Two atoms in a one-dimensional trap with a point barrier

Atoms A and B of masses 3 and 4 move on a continuous line, each in a harmonic trap with ħ = ω = 1, at whose centre sits a fixed point barrier C. Pairs repel by gδ(x − x′), with g(AB) = 10, g(AC) = 2 and g(BC) = 3. E is the third level of odd parity.

Bounds are rounded outwards (lower ones down, upper ones up). Gaps come from the printed numbers.

In mass-scaled coordinates this is a plane oscillator, where a pair of reduced mass μ makes a δ line of strength γ = g√μ: 10√(12/7) = 13.093 for AB, 2√3 = 3.4641 for AC and 3√4 = 6.0000 for BC. Each ordering fills a wedge of angle φ, with cos²φ = (12/7) × 3/3² = 4/7 (40.89°) for BAC, cos²φ = (12/7) × 4/4² = 3/7 (49.11°) for ABC and φ = 90° for ACB. Free levels are 2, 2, 4, 4, 4, 4, 6, 6, …, and hard cores on all three pairs give 3 + 180°/90.00° in ACB, so 4 ≤ E ≤ 5.

Weinstein weakens each line by letting it act on only n Hermite modes. With G their free resolvent, each negative eigenvalue of 1/γ + G(ε) is a level lifted above ε. One mode for each line lifts this level by less than 0.01.

Rayleigh–Ritz with polynomials in each wedge's polar coordinates gives upper bounds. Gaps are relative to the shift from 4, about 0.632.
n | trial functions | lower | upper | gap | time
1 | hard cores | 4.00 | 5.00 | 158% | 0.11 s
2 | 18 | 4.63 | 4.99 | 57% | 0.13 s
4 | 60 | 4.63218 | 4.63262 | 0.070% | 0.16 s
8 | 126 | 4.632226 | 4.632238 | 0.0019% | 0.25 s
16 | 270 | 4.6322340 | 4.6322364 | 0.00038% | 0.52 s
32 | 432 | 4.63223573 | 4.63223629 | 8.9×10⁻⁵% | 1.3 s
So 4.63223573 ≤ E ≤ 4.63223629. Eight modes give 4.601 without AB (whose trial ⟨V⟩ is 0.001), 4.285 without AC (whose trial ⟨V⟩ is 0.267) and 4.190 without BC (whose trial ⟨V⟩ is 0.014).

The same methods enclose the other low levels of this symmetry.
level | free | bounds (lower at n = 8) | all cores hard
lowest | 2 | [2.775343, 2.775355] | 1 + 180°/90.00° ≈ 3.000 in ACB
second | 2 | [4.276819, 4.276866] | 1 + 180°/49.11° ≈ 4.665 in ABC
fourth | 4 | [4.747447, 4.747477] | 1 + 360°/90.00° ≈ 5.000 in ACB
fifth | 4 | [5.069017, 5.069018] | 1 + 180°/40.89° ≈ 5.402 in BAC
sixth | 4 | [6.20488, 6.20516] | 3 + 180°/49.11° ≈ 6.665 in ABC

Scaling all couplings:
g(AB), g(AC), g(BC) | lower at n = 16 | upper
1, 0.2, 0.3 | 4.1163054 | 4.1163056
5, 1, 1.5 | 4.4353553 | 4.4353569
20, 4, 6 | 4.8055583 | 4.8055603
100, 20, 30 | 4.9649309 | 4.9649315